A Schur complement for the Bose–Hubbard model on a graph of seven sites and nine bonds

The bonds ⟨ij⟩ are 1–2, 2–3, 2–4, 2–5, 2–6, 3–6, 4–6, 5–6, 6–7. N bosons have H = −Σ t(bᵢ†bⱼ + bⱼ†bᵢ) + Σ U nᵢ(nᵢ − 1)/2. Enclose the lowest eigenvalue E₀ for
  (a) N = 2; t = 1; U = 8
  (b) N = 2; t = 2; U = 3

Bounds, including intermediate ones, are rounded outwards (lower ones down, upper ones up). Percentages come from the rounded numbers as printed.

(a) Use the symmetric wavefunction ψ of the N positions, labelled by the sites' occupations. A hop from a site with n bosons then carries a factor n. No off-diagonal element is positive, so by Perron–Frobenius some ground state is nonnegative and has every symmetry. Up to the site permutations (3 4 5), (3 4) and (1 7)(2 6), the amplitudes (with their weights) are ψ₁ on 2000000 (2), ψ₂ on 1100000 (4), ψ₃ on 1010000 (12), ψ₄ on 1000010 (4), ψ₅ on 1000001 (2), ψ₆ on 0200000 (2), ψ₇ on 0110000 (12), ψ₈ on 0100010 (2), ψ₉ on 0020000 (3), ψ₁₀ on 0011000 (6). The weight w counts the configurations that share an amplitude, times N!/Π nᵢ!. H is symmetric for the squared norm Σ wψ², and ⟨H⟩ = Σ wψ(Hψ)/Σ wψ². On the amplitudes, H acts as
  (Hψ)₁ = 8ψ₁ − 2ψ₂
  (Hψ)₂ = −ψ₁ − 3ψ₃ − ψ₄ − ψ₆
  (Hψ)₃ = −ψ₂ − ψ₄ − ψ₇
  (Hψ)₄ = −ψ₂ − 3ψ₃ − ψ₅ − ψ₈
  (Hψ)₅ = −2ψ₄
  (Hψ)₆ = −2ψ₂ + 8ψ₆ − 6ψ₇ − 2ψ₈
  (Hψ)₇ = −ψ₃ − ψ₆ − ψ₇ − ψ₈ − ψ₉ − 2ψ₁₀
  (Hψ)₈ = −2ψ₄ − 2ψ₆ − 6ψ₇
  (Hψ)₉ = −4ψ₇ + 8ψ₉
  (Hψ)₁₀ = −4ψ₇

Single out ψ₇, which has the lowest diagonal entry. Call its index a, and write Hₐₖ for the coefficient of ψₖ in (Hψ)ₐ. The block Q of the other amplitudes has no positive off-diagonal element. So for any positive vector u, it exceeds the diagonal matrix of the ratios dₖ = (Qu)ₖ/uₖ by a sum of squares. Eliminating those amplitudes then proves H ≥ E, if E is below every dₖ and Σₖ HₐₖHₖₐ/(dₖ − E) ≤ Hₐₐ − E. With u = (1, 4, 3, 5, 2, 6, 11, 3, 5) the ratios are 0, −21/4, −3, −26/5, −5, 3, −2, 8, 0, and E = −5.54 passes:
  1/(−3 + 5.54) + 6/(3 + 5.54) + 6/(−2 + 5.54) + 4/(8 + 5.54) + 8/(0 + 5.54) ≤ 4.5307 ≤ −1 + 5.54 = 4.54.

For an upper bound, ψ = (1, 5, 4, 6, 2, 7, 10, 16, 3, 7) has Hψ = (−2, −26, −21, −35, −12, −46, −54, −86, −16, −40) and ⟨H⟩ = (−4 − 520 − 1008 − 840 − 48 − 644 − 6480 − 2752 − 144 − 1680)/(2 + 100 + 192 + 144 + 8 + 98 + 1200 + 512 + 27 + 294) ≤ −5.4792. Second-order perturbation theory, Hₐₐ − Σₖ HₐₖHₖₐ/(Hₖₖ − Hₐₐ), gives −1 − 1 − 2/3 − 6 − 4/9 − 8 ≈ −17.111, provably too low.

Hence −5.54 ≤ E₀ ≤ −5.4792, a gap of 1.1% of the trial energy's depth below the best unsymmetrized configuration (at 0). Numerically (uncertified) E₀ ≈ −5.4867, so the lower bound has 88% of the slack.

(b) Now
  (Hψ)₁ = 3ψ₁ − 4ψ₂
  (Hψ)₂ = −2ψ₁ − 6ψ₃ − 2ψ₄ − 2ψ₆
  (Hψ)₃ = −2ψ₂ − 2ψ₄ − 2ψ₇
  (Hψ)₄ = −2ψ₂ − 6ψ₃ − 2ψ₅ − 2ψ₈
  (Hψ)₅ = −4ψ₄
  (Hψ)₆ = −4ψ₂ + 3ψ₆ − 12ψ₇ − 4ψ₈
  (Hψ)₇ = −2ψ₃ − 2ψ₆ − 2ψ₇ − 2ψ₈ − 2ψ₉ − 4ψ₁₀
  (Hψ)₈ = −4ψ₄ − 4ψ₆ − 12ψ₇
  (Hψ)₉ = −8ψ₇ + 3ψ₉
  (Hψ)₁₀ = −8ψ₇

Single out ψ₇. With u = (1, …, 1) the ratios are −1, −12, −4, −12, −4, −5, −8, 3, 0, and E = −13.31 passes:
  4/(−4 + 13.31) + 24/(−5 + 13.31) + 24/(−8 + 13.31) + 16/(3 + 13.31) + 32/(0 + 13.31) ≤ 11.2228 ≤ −2 + 13.31 = 11.31.

With u = (4, 12, 8, 13, 5, 32, 38, 13, 16) the ratios are −9, −73/6, −25/4, −158/13, −52/5, −13/4, −90/19, 3, 0, and E = −12.23 passes:
  4/(−25/4 + 12.23) + 24/(−13/4 + 12.23) + 24/(−90/19 + 12.23) + 16/(3 + 12.23) + 32/(0 + 12.23) ≤ 10.2115 ≤ −2 + 12.23 = 10.23.

For an upper bound, ψ = (1, 3, 2, 3, 1, 8, 6, 9, 3, 4) has Hψ = (−9, −36, −24, −38, −12, −96, −72, −116, −39, −48) and ⟨H⟩ = (−18 − 432 − 576 − 456 − 24 − 1536 − 5184 − 2088 − 351 − 1152)/(2 + 36 + 48 + 36 + 2 + 128 + 432 + 162 + 27 + 96) = −3939/323 ≤ −12.1950. Second-order perturbation theory gives −2 − 2 − 24/5 − 12 − 16/5 − 16 = −40, provably too low.

Hence −12.23 ≤ E₀ ≤ −12.1950, a gap of 0.29% of the trial energy's depth below the best unsymmetrized configuration (at 0). Numerically E₀ ≈ −12.2066, so the lower bound has 67% of the slack.